How densely can fermions fill a Landau level with some angular momenta forbidden?

Two species of fermions, in equal numbers, occupy one Landau level of the infinite plane, with magnetic length 1, and m is a pair's relative angular momentum. We bound the greatest filling ν, in particles per flux quantum, at which (a) no like pair has m = 1, and no unlike pair m = 3; (b) no like pair has m = 1 or 3, and no unlike pair m = 1 or 3; (c) no like pair has m = 1 or 5, and no unlike pair m = 1, 2 or 3.

Ceilings on ν are rounded up, and ratios come from the printed numbers.

A particle has on average aₘ ≥ 0 partners of relative angular momentum m in its own species, and bₘ ≥ 0 in the other. The guiding centres Rⱼ have three nonnegative structure factors s = ⟨|Σⱼσⱼ exp(ik·Rⱼ)|²⟩/N, averaged over angles. In s₊, σ = 1 and the mean density's peak is removed; in s₋, σ = ±1 by species; and in sₓ, σ flips the species. With [f] = ∫s f exp(−x/2) dx, x = k² and Laguerre's Lₘ(x),

aₘ = ν − 2(−1)ᵐ + ([Lₘ]₊ + [Lₘ]₋)/2, bₘ = ν + ([Lₘ]₊ − [Lₘ]₋)/2, [Lₘ]ₓ = (−1)ᵐ(2 − bₘ).

The last relation holds because swapping a pair's labels is, by the statistics, swapping its positions. Likewise aₘ = 0 for even m. A nonnegative function has a nonnegative moment, and adding amplitudes until only ν is left caps ν. Interval arithmetic proves each inequality for all x ≥ 0.

(a) a₁ = b₃ = 0. Laughlin's Π(zᵢ − zⱼ)³, with the species apart, reaches ν = 1/3.
W₊ = 0.625L₀ + 0.249L₁ + 0.127L₂ − 0.001L₃ = 1 − 0.5x + 0.124x²/2 + 0.001x³/6 ≥ 0
W₋ = 0.623L₀ + 0.248L₁ + 0.125L₂ − 0.001L₃ = 0.995 − 0.495x + 0.122x²/2 + 0.001x³/6 ≥ 0
Y = 0.002L₀ − 0.001L₁ + 0.002L₂ − 0.001L₃ = 0.002 − 0.001x²/2 + 0.001x³/6 ≥ 0

x | 0.5 | 1 | 2 | 4 | 7 | 10 | 15
W₊ | 0.766 | 0.562 | 0.249 | 0.003 | 0.595 | 2.367 | 8.013
W₋ | 0.763 | 0.561 | 0.250 | 0.002 | 0.576 | 2.312 | 7.858
Y | 0.002 | 0.002 | 0.001 | 0.005 | 0.035 | 0.119 | 0.452

So 0 ≤ [W₊]₊ + [W₋]₋ + [Y]ₓ + 0.002a₃ = 2.022 − 2ν, and ν ≤ 1.0110.

(b) a₁ = a₃ = b₁ = b₃ = 0. Halperin's state, with powers 5 (like) and 4 (unlike), reaches ν = 2/9.
W₊ = 0.46L₀ + 0.25L₁ + 0.17L₂ + 0.085L₃ + 0.045L₄ = 1.01 − 1.025x + 0.695x²/2 − 0.265x³/6 + 0.045x⁴/24 ≥ 0
W₋ = 0.3L₀ + 0.16L₁ + 0.11L₂ + 0.055L₃ + 0.025L₄ = 0.65 − 0.645x + 0.425x²/2 − 0.155x³/6 + 0.025x⁴/24 ≥ 0
Y = 0.16L₀ + 0.08L₁ + 0.06L₂ + 0.03L₃ + 0.02L₄ = 0.35 − 0.37x + 0.27x²/2 − 0.11x³/6 + 0.02x⁴/24 ≥ 0

x | 0.5 | 1 | 2.5 | 4 | 7 | 9.5 | 15
W₊ | 0.579 | 0.290 | 0.003 | 0.123 | 0.215 | 0.039 | 9.682
W₋ | 0.377 | 0.193 | 0.003 | 0.083 | 0.188 | 0.036 | 4.334
Y | 0.197 | 0.098 | 0.015 | 0.070 | 0.088 | 0.088 | 5.488

So 0 ≤ [W₊]₊ + [W₋]₋ + [Y]ₓ = 1.38 − 2.02ν, and ν ≤ 0.6832.

(c) a₁ = a₅ = b₁ = b₂ = b₃ = 0. Halperin's state, with powers 7 (like) and 4 (unlike), reaches ν = 2/11.
W₊ = 0.4985L₀ + 0.2625L₁ + 0.1475L₂ + 0.0645L₃ + 0.0265L₄ − 0.0005L₅ = 0.999 − 0.8545x + 0.495x²/2 − 0.1655x³/6 + 0.024x⁴/24 + 0.0005x⁵/120 ≥ 0
W₋ = 0.1305L₀ − 0.0305L₁ − 0.0255L₂ − 0.0645L₃ − 0.0075L₄ − 0.0005L₅ = 0.002 + 0.3075x − 0.269x²/2 + 0.0995x³/6 − 0.01x⁴/24 + 0.0005x⁵/120 ≥ 0
Y = 0.368L₀ + 0.203L₁ + 0.124L₂ + 0.057L₃ + 0.034L₄ = 0.786 − 0.758x + 0.499x²/2 − 0.193x³/6 + 0.034x⁴/24 ≥ 0

x | 0.5 | 1 | 2 | 2.7 | 3 | 4.9 | 8.6 | 9.8
W₊ | 0.630 | 0.365 | 0.075 | 0.007 | 0.0003 | 0.098 | 0.077 | 0.034
W₋ | 0.124 | 0.191 | 0.205 | 0.157 | 0.129 | 0.002 | 1.164 | 2.240
Y | 0.465 | 0.247 | 0.033 | 0.0004 | 0.004 | 0.095 | 0.010 | 0.111

So 0 ≤ [W₊]₊ + [W₋]₋ + [Y]ₓ = 1.61 − 1.998ν, and ν ≤ 0.8059.

Optimized ceilings on ν follow, first from the pair constraints up to a given m, and last with one group of them left out.

Constraints | (a) | (b) | (c) | Time
m ≤ 3 | 1.0001 | 1.0001 | – | 0.05 s
m ≤ 5 | 1.0001 | 0.6669 | 0.8026 | 0.1 s
m ≤ 7 | 0.9569 | 0.6444 | 0.7224 | 0.1 s
m ≤ 11 | 0.9537 | 0.6241 | 0.7094 | 0.2 s
m ≤ 15 | 0.9535 | 0.6207 | 0.7026 | 0.4 s
m ≤ 19 | 0.9535 | 0.6207 | 0.7000 | 0.5 s
m ≤ 18 without aₘ ≥ 0 | 0.9574 | 0.6220 | 0.7041 | –
m ≤ 19 without bₘ ≥ 0 | 0.9535 | 0.6321 | 0.7148 | –
m ≤ 19 without sₓ ≥ 0 | 0.9535 | 0.6334 | 0.7895 | –

So the greatest filling lies (a) between 1/3 and 0.9535, a ratio of 2.86; (b) between 2/9 and 0.6207, a ratio of 2.79; (c) between 2/11 and 0.7000, a ratio of 3.85. With pair constraints alone, the relaxations' optima begin with these uncertified amplitudes, where 0 means under 0.0005:

m | 0 | 1 | 2 | 3 | 4 | 5 | 6 | 7 | 8 | 9
(a) aₘ | 0 | 0 | 0 | 4.66 | 0 | 1.34 | 0 | 0 | 0 | 2.29
(a) bₘ | 0.39 | 2.43 | 0.70 | 0 | 0.37 | 0.91 | 1.63 | 1.18 | 1.93 | 0.93
(b) aₘ | 0 | 0 | 0 | 0 | 0 | 4.60 | 0 | 1.50 | 0 | 0
(b) bₘ | 1.28 | 0 | 0 | 0 | 0.44 | 2.30 | 1.63 | 0.75 | 0 | 0
(c) aₘ | 0 | 0 | 0 | 3.40 | 0 | 0 | 0 | 1.38 | 0 | 4.28
(c) bₘ | 1.16 | 0 | 0 | 0 | 1.46 | 1.77 | 0.14 | 1.74 | 0.91 | 0